Quantum bond vibrations in an acyclic C₁₃H₁₅⁺ skeleton

In a Su–Schrieffer–Heeger model without Coulomb terms, 12 π electrons in all, each of spin ½, move on 13 carbon atoms, bonded along 1–2–3–4–5–6–7–8–9–10, 6–13, 7–11–12. The one-electron matrix h has −t on each of the 12 bonds, and each t is the coordinate of its own untruncated oscillator, with the potential (t − 1)²/κ and the quantum ω. In units of an unstrained bond's hopping, κ = 1 and ω = 0.2. Enclose the ground energy E, counted from the free oscillators' zero-point energy.

Bounds are rounded outwards (lower ones down, upper ones up), and both terms of a bond's energy are rounded so as to lower it. The tables' gaps come from the printed numbers.

At t = 1, det(x + h) = x(x² − 2)(x¹⁰ − 10x⁸ + 33x⁶ − 42x⁴ + 19x² − 2). The occupied Hückel levels are −2.169, −1.748, −1.414, −1.200, −0.806, −0.386, which give −15.446. A Lewis structure that doubles 2–3, 4–5, 6–13, 7–8, 9–10, 11–12, at t = 2, gives E ≤ −6·3 = −18.

At any geometry the electrons' energy is at least −tr|X| − μ, with X = h − μ, and tr|X| ≤ tr(A + XA⁻¹X)/2 for every matrix A > 0. That is quadratic in the t's, so H lies above a set of softened harmonic oscillators. For μ = 0 and a diagonal A, each atom adds −A/2. A bond gains −ct², with c the mean of 1/A on its two atoms, and its ground energy is −c/(1 − κc) + (ω/2)(√(1 − κc) − 1).
A = 2.4, as in McClelland's bound, gives E ≥ −13·1.2 − 12(0.7143 + 0.0237) = −24.456. Better, take A = 1.9 on the four atoms with one bond, 2.5 on the seven atoms with two bonds and 2.8 on the two atoms with three bonds:
three bonds of type 1–2: c = 44/95, 1 − κc = 51/95, energy −0.8628 − 0.0268
one bond of type 1–3: c = 235/532, 1 − κc = 297/532, energy −0.7913 − 0.0253
four bonds of type 2–2: c = 2/5, 1 − κc = 3/5, energy −0.6667 − 0.0226
three bonds of type 2–3: c = 53/140, 1 − κc = 87/140, energy −0.6092 − 0.0212
one bond of type 3–3: c = 5/14, 1 − κc = 9/14, energy −0.5556 − 0.0199
So E ≥ −(4·1.9 + 7·2.5 + 2·2.8)/2 − 3·0.8896 − 1·0.8166 − 4·0.6893 − 3·0.6304 − 1·0.5755 = −24.0593.

From above, relaxing the bonds to t = 1 + κp, with p the bond order, moves the levels to −3.36, −2.87, −2.36, −2.13, −1.53, −0.95, at an elastic cost of 5.531. From the unrounded levels, that determinant gives E ≤ −20.857, and mixing in states with one phonon and one electron–hole pair gives E ≤ −20.946 (20 ms). The unrounded levels' HOMO–LUMO gap goes from 0.386 to 0.952. The tables give upper minus lower bound relative to the upper bound's gain over Hückel, here 5.500. The choice A = |X|, with μ at the Fermi level, makes the inequality exact at one geometry. At the relaxed one its diagonal is 1.70, 2.31, 1.95, 2.23, 1.93, 2.55, 2.38, 2.05, 2.29, 1.79, 2.27, 1.82, 1.59. The first two rows are worked above, and the last bound is a separate certificate with a full matrix A.
A | E ≥ | gap
a number | −24.456 | 64%
by number of bonds | −24.0593 | 57%
|X| with every t ≈ 1.64 | no bound: the oscillators are unstable | undefined
|X| at the relaxed geometry | no bound: the oscillators are unstable | undefined
optimized (20 ms) | −21.390 | 8.1%

The optimized A leaves frequencies of 0.35, 0.41, 0.42, 0.46, 0.51, 0.58, 0.64, 0.72, 0.74, 0.76, 0.77, 0.79 times ω. Against the determinant it loses 0.533, 8.5% of that in the potential's minimum and 91.5% in zero-point energy, while the phonon admixture gains 0.089. Uncertified:
bonds | Hückel p | relaxed t | mean t in the lower bound
1–2 | 0.81 | 1.86 | 1.84
2–3 | 0.55 | 1.48 | 1.48
3–4 | 0.65 | 1.66 | 1.64
4–5 | 0.67 | 1.68 | 1.66
5–6 | 0.50 | 1.45 | 1.44
6–7 | 0.39 | 1.31 | 1.33
6–13 | 0.75 | 1.82 | 1.78
7–8 | 0.72 | 1.84 | 1.75
7–11 | 0.44 | 1.33 | 1.36
8–9 | 0.50 | 1.37 | 1.41
9–10 | 0.86 | 1.93 | 1.88
11–12 | 0.89 | 1.94 | 1.91

one change | range of relaxed t | E ≥, relaxed A | E ≥, optimized A | E ≤ | gap
ω = 0.03 | as above | unstable | −20.948 | −20.872 | 1.4%
ω = 0.3 | as above | unstable | −21.627 | −20.985 | 12%
ω = 0.5 | as above | unstable | −22.071 | −21.054 | 18%
ω = 1 | as above | unstable | −23.076 | −21.194 | 33%
κ = 0.1 | 1.04 to 1.09 | −16.056 | −16.054 | −15.989 | 12%
κ = 0.2 | 1.07 to 1.18 | −16.661 | −16.655 | −16.534 | 11%
κ = 0.3 | 1.11 to 1.27 | −17.263 | −17.252 | −17.080 | 11%
κ = 1.2 | 1.35 to 2.14 | unstable | −22.573 | −22.066 | 7.7%
κ = 1.5 | 1.41 to 2.43 | unstable | −24.354 | −23.756 | 7.2%